Young-diagram inequalities for an SU(4) strip with four sites, three triangles and one pendant site per cell

For each n ∈ ℤ, the sites aₙ, bₙ, cₙ and dₙ have four states (colours), P swaps two sites, and

H = Σₙ [P(aₙ, bₙ) + P(aₙ, cₙ) + P(dₙ, aₙ₊₁) + P(aₙ, dₙ) + P(cₙ, aₙ₊₁) + P(cₙ, dₙ) + P(dₙ, cₙ₊₁)].

Bound the ground-state energy per cell, e, in exact rationals.

Bounds are rounded outwards (lower ones down, upper ones up), but values after ≈ are rounded to the nearest. The gap and percentages come from the printed bounds.

Averaged over n, let x = ⟨P(aₙ, bₙ)⟩, y = ⟨P(aₙ, cₙ) + P(dₙ, aₙ₊₁)⟩/2, z = ⟨P(aₙ, dₙ) + P(cₙ, aₙ₊₁)⟩/2, u = ⟨P(cₙ, dₙ)⟩ and v = ⟨P(dₙ, cₙ₊₁)⟩, so that e = x + 2y + 2z + u + v. A block here is two groups of sites, with one coupling inside each and one between them. The sum P(A) of all swaps in a group equals Σ(column − row) over the boxes of its Young diagram, which has at most four rows and is written by row lengths. The swaps across are P(A; B) = P(A ∪ B) − P(A) − P(B), and α⊗β → γ gives the diagrams of A, B and A ∪ B. A block's lowest level, averaged over its images under the lattice's symmetries, is a linear inequality on the means, and a linear program combines these.

Single bonds give x ≥ −1, y ≥ −1, z ≥ −1, u ≥ −1 and v ≥ −1, so e ≥ −1 − 2 − 2 − 1 − 1 = −7. Such blocks of three or four gain nothing in x, y, z, u and v alone.

Blocks of five sites:
- P(c₁, d₁, b₂, c₂; a₂) is least for [211]⊗[1] → [2111], at −5 + 2 = −3, so x + 2y + z ≥ −3 (the last optimum had −4).
- P(c₁, d₁, b₂, d₂; a₂) is least for [211]⊗[1] → [2111], at −5 + 2 = −3, so x + y + 2z ≥ −3 (was −4).
- P(d₁, a₂, d₂, a₃; c₂) is least for [211]⊗[1] → [2111], at −5 + 2 = −3, so y + z + u + v ≥ −3 (was −4).
Then e = (1/3)x + (1/3)(x + 2y + z) + (1/3)(x + y + 2z) + (y + z + u + v) ≥ −1/3 − 1 − 1 − 3 = −16/3 ≈ −5.3333. An optimal point is x = −1, y = −2/3, z = −2/3, u = −2/3, v = −1.

Blocks of six sites:
- P(c₁, d₁, b₂, c₂, d₂; a₂) is least for [221]⊗[1] → [2211], at −5 + 2 = −3, tied with [311]⊗[1] → [3111], so x + 2y + 2z ≥ −3 (was −11/3).
Then e = (1/2)x + (1/2)(x + 2y + 2z) + (y + z + u + v) ≥ −1/2 − 3/2 − 3 = −5. An optimal point is x = −1, y = −2/3, z = −1/3, u = −1, v = −1.

Bring in the uncoupled p = ⟨P(cₙ, cₙ₊₁) + P(dₙ, dₙ₊₁)⟩/2, which must cancel in the end:
- P(c₁, d₁, a₂, d₂, a₃; c₂) is least for [221]⊗[1] → [2211], at −5 + 2 = −3, tied with [311]⊗[1] → [3111], so y + z + u + v + p ≥ −3.
- 2P(c₁, c₂; d₁) − P(c₁, c₂) is least for [11]⊗[1] → [111], at 2(−3 + 1) − (−1) = −3, tied with [2]⊗[1] → [21], so 2u + 2v − p ≥ −3.
Then e = (1/6)x + (5/6)(x + 2y + 2z) + (1/3)(y + z + u + v + p) + (1/3)(2u + 2v − p) ≥ −1/6 − 5/2 − 1 − 1 = −14/3 ≈ −4.6667. An optimal point is x = −1, y = −7/9, z = −2/9, u = −5/6, v = −5/6, p = −1/3.

All two-group blocks of up to six among seven consecutive sites (ordered a₁, b₁, c₁, d₁, a₂, …), with 16 unknowns, give e ≥ −4.6301 from 12 inequalities, a separate certificate that is not printed. The uncoupled p was picked with hindsight, by trying subsets of the means in this program's certificate.

From above, take products of antisymmetrized blocks. A swap is −1 inside one, and between blocks its mean is the chance of equal colours. Periods of 1, 2 and 3 cells were searched.
- Single sites, repeated every cell: give colour 1 to a₁, colour 2 to b₁, c₁ and colour 3 to d₁. Then x = 0, y = 0, z = 0, u = 0 and v = 0, so e ≤ 0.
- Pairs, repeated every cell: antisymmetrize a₁b₁ in colours {1, 2} and c₁d₁ in colours {3, 4}. Then x = −1, y = 0, z = 0, u = −1 and v = 1/2, so e ≤ −3/2 = −1.5.
- Up to four sites, repeated every cell: antisymmetrize a₁b₁c₁d₁ in a singlet. Then x = −1, y = (1/4 − 1)/2 = −3/8, z = (1/4 − 1)/2 = −3/8, u = −1 and v = 1/4, so e ≤ −13/4 = −3.25.

Numerically, weighted clusters of 8 sites certify e ≥ −4.345 (0.9 s for the best cluster tried), and a matrix-product state of bond dimension 32 certifies e ≤ −3.686 (7 s). The gap between the rational bounds −4.6301 (from all two-group blocks) and −13/4 is 1.38, about 25% of the best upper bound's depth below the infinite-temperature energy of 1.75.

The matrix-product state has x = −0.789, y = −0.581, z = −0.351, u = −0.857, v = −0.176 and p = 0.273 (uncertified).